The monomer–dimer gas on the kagome lattice with two types of bond

The infinite kagome lattice has sites A, B and C in each cell (r₁,r₂). With a bare letter meaning cell 0, the bonds of type 1 are the translates of A–B, A–B(−1,0), A–C, A–C(0,−1) and B–C; those of type 2 are the translates of B–C(1,−1). Dimers cover bonds, no two sharing a site, with activity z on type 1 and 2z on type 2, where z = 1. Bound the pressure p = lim (ln Z)/N per site.

Bounds are rounded outwards (lower ones down, upper ones up). Gaps and percentages come from the printed numbers.

By Heilmann–Lieb the matching polynomial's roots are real, with squares x ≤ 4×4 = 16, as a path continues along bonds of total weight at most 4. So p is the mean of g(x) = ½ ln(1 + x), whose derivatives alternate in sign. By Godsil, ⟨xᵏ⟩ counts closed walks of length 2k on the tree of self-avoiding paths, each outward step weighted by its activity over z.

From A, the paths of 1, 2, … steps weigh 4, 16, 46, 146, 460, and the closed walks of 2, 4, … steps 4, 4² + 4×4 = 32, 4³ + 2×4×16 + 4×4² + 46 = 302, then 3068 and 32530.
From B or C, the paths of 1, 2, … steps weigh 5, 16, 50, 158, 491, and the closed walks of 2, 4, … steps 5, 5² + 2×3 + 4 + 2×3 = 41, 5³ + 2×5×16 + 2×3² + 4² + 2×3² + 50 = 387, then 3919 and 41417.
With two rings of 3 bonds per cell, of total weight 3, the mean first departs from that on the tree of all non-reversing paths at k = 3: 1094/3 − 6×3/3 = 1076/3.

For k = 0, 1, …, the moments mₖ = ⟨xᵏ⟩ begin 1, 14/3, 38, 1076/3, 10906/3, 115364/3, 418608, 13955900/3. The means of (16 − x)xᵏ begin 34/3, 110/3, 748/3, 6310/3, 59132/3, 590000/3.

A Gauss, Radau or Lobatto rule replaces the spectrum by a few weighted nodes with the same moments up to order K, fixing none, one or both ends of x's range as nodes. The others are the roots of a polynomial that is orthogonal under the weight which vanishes at those ends. The rule integrates a Hermite interpolant of g, whose remainder has one sign, so rules with a node at 0 give lower bounds and the others upper bounds.
K = 1: Lobatto gives (17/24) g(0) + (7/24) g(16), so p ≥ 0.413.
   Gauss gives g(14/3), so p ≤ 0.868.
K = 2: Radau gives (73/171) g(0) + (98/171) g(57/7), so p ≥ 0.634.
   Radau gives (578/651) g(55/17) + (73/651) g(16) ≈ 0.641 + 0.159, so p ≤ 0.800.
K = 3: Lobatto gives (101/272) g(0) + 0.5861 g(34/5) + (47/1104) g(16) ≈ 0 + 0.602 + 0.060, so p ≥ 0.662.
   Gauss, from the roots of 73x² − 816x + 1034, gives 0.6116 g(1.457) + 0.3884 g(9.721) ≈ 0.275 + 0.461, so p ≤ 0.736.
K = 4: Radau, from the roots of 517x² − 7505x + 21377, gives 0.28066 g(0) + 0.44202 g(3.8917) + 0.27732 g(10.625) ≈ 0 + 0.351 + 0.340, so p ≥ 0.691.
   Radau, from the roots of 3333x² − 33065x + 33649, gives 0.55445 g(1.151) + 0.42878 g(8.769) + 0.016766 g(16) ≈ 0.212 + 0.489 + 0.024, so p ≤ 0.725.
K = 5: Lobatto, from the roots of 33649x² − 446160x + 1103659, gives 0.2570 g(0) + 0.4161 g(3.290) + 0.3205 g(9.969) + 0.006424 g(16) ≈ 0 + 0.3030 + 0.3838 + 0.0091, so p ≥ 0.695.
   Gauss, from the roots of 17999x³ − 317430x² + 1371859x − 795310, gives 0.4395 g(0.6837) + 0.3518 g(5.790) + 0.2087 g(11.16) ≈ 0.1145 + 0.3369 + 0.2607, so p ≤ 0.713.
K = 6: Radau, from the roots of 79531x³ − 1659175x² + 9786196x − 14122795, gives 0.2108 g(0) + 0.33937 g(2.1398) + 0.2876 g(7.206) + 0.16220 g(11.516) ≈ 0 + 0.1941 + 0.3027 + 0.2049, so p ≥ 0.7017.
   Radau, from the roots of 6808129x³ − 111797805x² + 436861564x − 217332585, gives 0.410015 g(0.580743) + 0.341173 g(5.13424) + 0.2463464 g(10.70624) + 0.0024654 g(16) ≈ 0.093872 + 0.309424 + 0.303021 + 0.003493, so p ≤ 0.7099.

Gaps are relative to the last row's midpoint, p ≈ 0.705, and some odd K are skipped.
K | p ≥ | p ≤ | gap/p
6 | 0.7017 | 0.7099 | 1.2%
7 | 0.7028 | 0.7070 | 0.60%
8 | 0.7043 | 0.7064 | 0.30%
10 | 0.70498 | 0.70554 | 0.079%
12 | 0.70515 | 0.70531 | 0.023%
14 | 0.705199 | 0.705244 | 0.0064%
15 | 0.705204 | 0.705229 | 0.0035%
These rules and 15 exact moments took 0.7 s. The Mayer series begins 7/3 − 19/2 + 538/9 − 5453/12 ≈ −401.8, with growing terms. At K = 8, knowing only x ≤ 32 gives p ≤ 0.7067, and having no ceiling p ≤ 0.7070, which multiply the gap by 1.1 and 1.3.

The covered share of the sites is ρ = ⟨zx/(1 + zx)⟩. Its derivatives in x alternate too, and the rules without the top node are Padé approximants. These are the first few.
ρ ≤ 14z/(3 + 14z) ≤ 0.8236
ρ ≥ 98z/(21 + 171z) ≥ 0.5104
ρ ≤ (1022z + 3102z²)/(219 + 2448z + 3102z²) ≤ 0.7149
ρ ≥ (7238z + 46132z²)/(1551 + 22515z + 64131z²) ≥ 0.6051
ρ ≤ (251986z + 2392134z² + 2385930z³)/(53997 + 952290z + 4115577z² + 2385930z³) ≤ 0.6700
K = 15 gives 0.64666 ≤ ρ ≤ 0.64688. The Bethe approximation, which ignores rings, gives p ≈ 0.7105, and that lies 0.75% of p above the upper bound.